Young-diagram inequalities for an SU(3) strip with three sites, one triangle and one pentagon per cell

For each n ∈ ℤ, the sites aₙ, bₙ and cₙ have three states (colours), P swaps two sites, and

H = Σₙ [3 [P(aₙ, bₙ) + P(aₙ, cₙ) + P(bₙ, aₙ₊₁)] + P(bₙ, cₙ) + 4 P(cₙ, aₙ₊₂)].

Bound the ground-state energy per cell, e, in exact rationals.

Bounds and percentage ranges are rounded outwards (lower ends down, upper ends up), but values after ≈ are rounded to the nearest. The gap and percentages come from the printed bounds.

Averaged over n, let x = ⟨P(aₙ, bₙ)⟩, y = ⟨P(aₙ, cₙ)⟩, z = ⟨P(bₙ, cₙ)⟩, u = ⟨P(bₙ, aₙ₊₁)⟩ and v = ⟨P(cₙ, aₙ₊₂)⟩, so that e = 3x + 3y + z + 3u + 4v. A block here is two groups of sites, with one coupling inside each and one between them. The sum P(A) of all swaps in a group equals Σ(column − row) over the boxes of its Young diagram, which has at most three rows and is written by row lengths. The swaps across are P(A; B) = P(A ∪ B) − P(A) − P(B), and α⊗β → γ gives the diagrams of A, B and A ∪ B. A block's lowest level is a linear inequality on the means, and a linear program combines these.

Single bonds give x ≥ −1, y ≥ −1, z ≥ −1, u ≥ −1 and v ≥ −1, so e ≥ −3 − 3 − 1 − 3 − 4 = −14. Such blocks of three gain nothing in x, y, z, u and v alone.

Blocks of four sites:
- P(b₁, b₂, c₂; a₂) is least for [21]⊗[1] → [211], at −2 − 0 = −2, so x + y + u ≥ −2 (the last optimum had −3).
- P(c₁, b₃, c₃; a₃) is least for [21]⊗[1] → [211], at −2 − 0 = −2, so x + y + v ≥ −2 (was −3).
- P(c₁, b₂, b₃; a₃) is least for [21]⊗[1] → [211], at −2 − 0 = −2, so x + u + v ≥ −2 (was −3).
- P(a₁, b₁, a₃; c₁) is least for [21]⊗[1] → [211], at −2 − 0 = −2, so y + z + v ≥ −2 (was −3).
- P(c₁, b₂, c₃; a₃) is least for [21]⊗[1] → [211], at −2 − 0 = −2, so y + u + v ≥ −2 (was −3).
Then e = (2/3)(x + y + u) + (2/3)(x + y + v) + (5/3)(x + u + v) + (y + z + v) + (2/3)(y + u + v) ≥ −4/3 − 4/3 − 10/3 − 2 − 4/3 = −28/3 ≈ −9.3333. An optimal point is x = −2/3, y = −2/3, z = −2/3, u = −2/3, v = −2/3.

Blocks of five sites:
- P(c₁, b₂, b₃, c₃; a₃) is least for [22]⊗[1] → [221], at −2 − 0 = −2, tied with [31]⊗[1] → [311], so x + y + u + v ≥ −2 (was −8/3).
Then e = 2(x + y + u + v) + (x + u + v) + (y + z + v) ≥ −4 − 2 − 2 = −8. An optimal point is x = −1/2, y = 0, z = −1, u = −1/2, v = −1. Such blocks of six gain nothing in x, y, z, u and v alone.

Bring in the uncoupled p = ⟨P(bₙ, aₙ₊₂)⟩, which must cancel in the end:
- P(b₁, c₁, b₂, b₃, c₃; a₃) is least for [32]⊗[1] → [321], at 0 − 2 = −2, tied with [41]⊗[1] → [411], so x + y + u + v + p ≥ −2.
- 2P(b₁, a₃; c₁) − P(b₁, a₃) is least for [11]⊗[1] → [111], at 2(−3 + 1) − (−1) = −3, tied with [2]⊗[1] → [21], so 2z + 2v − p ≥ −3.
Then e = (5/2)(x + y + u + v) + (1/2)(x + y + u + v + p) + (1/2)(2z + 2v − p) ≥ −5 − 1 − 3/2 = −15/2 = −7.5. An optimal point is x = −3/4, y = −1/2, z = −1, u = −1/4, v = −1/2, p = 0.

All two-group blocks of up to six among nine consecutive sites (ordered a₁, b₁, c₁, a₂, …), with 24 unknowns, stay at −15/2. The uncoupled p was picked with hindsight, by trying subsets of the means in this program's certificate.

From above, take products of antisymmetrized blocks. A swap is −1 inside one, and between blocks its mean is the chance of equal colours. Periods of 1, 2, 3 and 4 cells were searched.
- Single sites, repeated every cell: give colour 1 to a₁, colour 2 to b₁ and colour 3 to c₁. Then x = 0, y = 0, z = 0, u = 0 and v = 0, so e ≤ 0.
- Pairs, repeated every cell: antisymmetrize c₁a₃ in colours {1, 2}; give colour 3 to b₁. Then x = 0, y = 1/2, z = 0, u = 0 and v = −1, so e ≤ −5/2 = −2.5.
- Up to three sites, repeated every cell: antisymmetrize a₁b₁c₁ in a singlet. Then x = −1, y = −1, z = −1, u = 1/3 and v = 1/3, so e ≤ −14/3 ≈ −4.6667.

Numerically, weighted clusters of 9 sites certify e ≥ −7.149 (0.8 s for the best cluster tried), and a matrix-product state of bond dimension 32 certifies e ≤ −6.318 (4 s). The gap between the rational bounds −15/2 and −14/3 is 2.83, about 26% of the best upper bound's depth below the infinite-temperature energy of 14/3. By the numerical bounds, the rational lower bound's own error is 12 to 42% of that gap.

The matrix-product state has x = −0.662, y = −0.534, z = −0.602, u = −0.268, v = −0.331 and p = 0.471 (uncertified).

With coupling J on the v bonds, e = 3x + 3y + z + 3u + Jv. Leaving out the uncoupled pairs, the inequalities above give:

J | optimal x, y, z, u, v | e ≥
0 to 3 | −1, −1, −1, 0, 0 | −7
3 to 12 | 0, 0, −1, −1, −1 | −4 − J